Ground-state phase diagram of the Ising model on the chain

The infinite chain has a site at every integer x, and R is the distance between two sites. Each site has a spin σ = ±1, and H = Σ J σᵢσⱼ, counting each pair once, with couplings labelled by symmetry class.

class | R² | example | pairs per site
1 | 1 | 0 to 1 | 1
2 | 4 | 0 to 2 | 1
5 | 25 | −4 to 1 | 1

Bound the ground-state energy per site, E₀, for all real J₁, J₂ and J₅.

With spatial averages C = ⟨σᵢσⱼ⟩, the energy per site is E = J₁C₁ + J₂C₂ + J₅C₅. An inequality that holds in every state of a small cluster can be averaged over all the cluster's symmetry images. That makes it a linear constraint on these moments in any configuration, periodic or not. Below, a, b, c, … are the values on a cluster's sites, in order, and brackets give the classes of their pairs.

On the straight row a at 0, b at 1, c at 2 [ab, bc in class 1; ac in 2], ⟨(a−b+c)²⟩ = 3 − 4C₁ + 2C₂ ≥ 1, as the sum is odd, so L₁ = 1 − 2C₁ + C₂ ≥ 0.
On the sites of L₁, (a+b+c)² ≥ 1 gives L₂ = 1 + 2C₁ + C₂ ≥ 0.
On the straight row a at 3, b at 2, c at 0, d at −2 [ab in 1; bc, cd in 2; da in 5], one of a = b, b = c, c = d, d ≠ a must fail. Their failure rates obey (1 − C₁)/2 + 2(1 − C₂)/2 + (1 + C₅)/2 ≥ 1, or L₃ = 2 − C₁ − 2C₂ + C₅ ≥ 0.
On the straight row a at 0, b at −2, c at 3, d at 1 [da in 1; ab, cd in 2; bc in 5], one of a = b, b = c, c = d, d ≠ a must fail. Their failure rates obey 2(1 − C₂)/2 + (1 − C₅)/2 + (1 + C₁)/2 ≥ 1, or L₄ = 2 + C₁ − 2C₂ − C₅ ≥ 0.
On the straight row a at −2, b at −1, c at 0, d at 1, e at 2, f at 3, add these lines, whose means follow the arrows:
  −2(ab + bc + cd + de + ef) → −10C₁
  3(ac + df) + 2(bd + ce) → 10C₂
  6af → 6C₅
  ad + cf − 2be → 0, in a further class 3, with R² = 9
Over 2⁶ states the least sum is −10, so L₅ = 5 − 5C₁ + 5C₂ + 3C₅ ≥ 0.
On the sites of L₅, add:
  2(ab + bc + cd + de + ef) → 10C₁
  3(ac + df) + 2(bd + ce) → 10C₂
  −6af → −6C₅
  2be − (ad + cf) → 0, in class 3
Over 2⁶ states the least sum is −10, so L₆ = 5 + 5C₁ + 5C₂ − 3C₅ ≥ 0.

These, with the obvious 1 + C₅ ≥ 0 and 1 − C₅ ≥ 0, enclose a polytope with 7 vertices. As E is linear, its least value at a vertex bounds E₀ from below.

vertex | k with Lₖ = 0 | C₁ | C₂ | C₅ | E
I | 1, 3, 4 | 1 | 1 | 1 | J₁ + J₂ + J₅
II | 2, 3, 4 | −1 | 1 | −1 | J₂ − J₁ − J₅
III | 1, 2, 5, 6 | 0 | −1 | 0 | −J₂
IV | 1, 6 | 1/5 | −3/5 | 1 | (J₁ − 3J₂ + 5J₅)/5
V | 2, 4, 6 | −3/5 | 1/5 | 1 | (J₂ + 5J₅ − 3J₁)/5
VI | 1, 3, 5 | 3/5 | 1/5 | −1 | (3J₁ + J₂ − 5J₅)/5
VII | 2, 5 | −1/5 | −3/5 | −1 | (−J₁ − 3J₂ − 5J₅)/5

Periodic structures realize these:
I: σ = +1 everywhere.
II: σ = −1 only where x ≡ 0 mod 2 (2-site cell).
III: σ = −1 only where x ≡ 0, 1 mod 4 (4-site cell).
IV: σ = −1 only where x ≡ 0, 1 mod 5 (5-site cell).
V: σ = +1 only where x ≡ 0, 2 mod 5 (5-site cell).
VI: σ = −1 only where x ≡ 0, 1, 2, 3, 4 mod 10 (10-site cell).
VII: σ = −1 only where x ≡ 0, 1, 3, 4, 7 mod 10 (10-site cell).

As all 7 are realized, the bound is always exact. A realized vertex is a ground state wherever no adjacent vertex (in brackets) is lower:
I: J₁ + J₅ ≤ 0 (II), J₁ + 2J₂ ≤ 0 (IV), 2J₁ + J₂ ≤ 0 (V), J₁ + 2J₂ + 5J₅ ≤ 0 (VI).
II: J₁ + J₅ ≥ 0 (I), J₁ + 5J₅ ≥ 2J₂ (V), 2J₁ ≥ J₂ (VI), J₁ ≥ 2J₂ (VII).
III: J₁ + 2J₂ + 5J₅ ≥ 0 (IV), 6J₂ + 5J₅ ≥ 3J₁ (V), 3J₁ + 6J₂ ≥ 5J₅ (VI), 2J₂ ≥ J₁ + 5J₅ (VII).
IV: J₁ + 2J₂ ≥ 0 (I), J₁ + 2J₂ + 5J₅ ≤ 0 (III), J₂ ≥ J₁ (V).
V: 2J₁ + J₂ ≥ 0 (I), 2J₂ ≥ J₁ + 5J₅ (II), 3J₁ ≥ 6J₂ + 5J₅ (III), J₁ ≥ J₂ (IV).
VI: J₁ + 2J₂ + 5J₅ ≥ 0 (I), J₂ ≥ 2J₁ (II), 5J₅ ≥ 3J₁ + 6J₂ (III), J₁ + J₂ ≤ 0 (VII).
VII: 2J₂ ≥ J₁ (II), J₁ + 5J₅ ≥ 2J₂ (III), J₁ + J₂ ≥ 0 (VI).

The last table starts from the box in which each moment has its own range, and admits the Lₖ by cluster size. It counts the region's vertices and those that a structure realizes. The searches whose results were kept took 0.2 s.

inequalities | vertices | realized | relative volume
none | 8 | 2 | 2.88
up to 3 sites | 6 | 2 | 1.44
up to 4 sites | 6 | 4 | 1.06
up to 6 sites | 7 | 7 | 1.00